Moments of a positive wave function for a sextic potential in three dimensions

(a) A particle in three dimensions has H = −∇² + V with V = r⁶/4 + 2r⁴ + r² (ħ²/2m = 1). E₀ is its lowest energy with angular momentum ℓ = 2. Enclose E₀ by the method of Handy and Bessis, with no trial state.
(b) As in (a), with ℓ = 3.

Bounds are rounded outwards (lower ones down, upper ones up). Gaps and percentages come from the rounded numbers as printed.

(a) Writing ψ = r²Yf(r), with Y a spherical harmonic, makes f a radial function in 7 dimensions, with ∇²f = f″ + 6f′/r and weight r⁶.

The lowest eigenfunction f is positive, so μₙ = (r²ⁿ e^(−r⁴/8 − r²), f) are moments of a positive measure; set μ₀ = 1. Moving H onto the test function gives Eμₙ = (H(r²ⁿ e^(−r⁴/8 − r²)), f), which fixes each next moment.

Eμ₀ = 14μ₀ + 3μ₁/2 gives μ₁ = (2E − 28)/3. Now μ₁ ≥ 0, that is E ≥ 14.

Eμ₁ = −14μ₀ + 22μ₁ + 7μ₂/2 gives μ₂ = (4E² − 144E + 1316)/21. By Cauchy–Schwarz, μ₀μ₂ − μ₁² ≥ 0, that is −4E² + 88E − 385 ≥ 0. Its real zeros are near 6.03 and 15.9749. It is negative for E ≥ 15.98, so E₀ < 15.98.

Eμ₂ = −36μ₁ + 30μ₂ + 11μ₃/2 gives μ₃ = (8E³ − 528E² + 12280E − 93072)/231. By Cauchy–Schwarz, μ₁μ₃ − μ₂² ≥ 0, that is −4E⁴ + 232E³ − 4281E² + 28700E − 50519 ≥ 0. Its real zeros are near 2.69, 10.1, 15.79210 and 29.4. It is negative on [14, 15.792], so E₀ > 15.792.

So 15.792 ≤ E₀ ≤ 15.980, a gap of 1.2% of the height above the bottom of the well. Numerically (uncertified) E₀ ≈ 15.8363. On the same scale the lower bounds 14.000 and 15.792 miss it by 12% and 0.28%, and the upper by 0.91%.

(b) Writing ψ = r³Yf(r), with Y a spherical harmonic, makes f a radial function in 9 dimensions, with ∇²f = f″ + 8f′/r and weight r⁸.

Eμ₀ = 18μ₀ + 5μ₁/2 gives μ₁ = (2E − 36)/5. Now μ₁ ≥ 0, that is E ≥ 18.

Eμ₁ = −18μ₀ + 26μ₁ + 9μ₂/2 gives μ₂ = (4E² − 176E + 2052)/45. By Cauchy–Schwarz, μ₀μ₂ − μ₁² ≥ 0, that is −4E² + 104E − 351 ≥ 0. Its real zeros are near 3.99 and 22.0139. It is negative for E ≥ 22.02, so E₀ < 22.02.

Eμ₂ = −44μ₁ + 34μ₂ + 13μ₃/2 gives μ₃ = (8E³ − 624E² + 17656E − 168048)/585. By Cauchy–Schwarz, μ₁μ₃ − μ₂² ≥ 0, that is −4E⁴ + 280E³ − 6007E² + 40284E − 18225 ≥ 0. Its real zeros are near 0.487, 12.1, 21.5715 and 35.8. It is negative on [18, 21.57], so E₀ > 21.57.

So 21.57 ≤ E₀ ≤ 22.02, a gap of 2.1% of the height above the bottom of the well. Numerically (uncertified) E₀ ≈ 21.706. On the same scale the lower bounds 18.00 and 21.57 miss it by 17% and 0.63%, and the upper by 1.4%.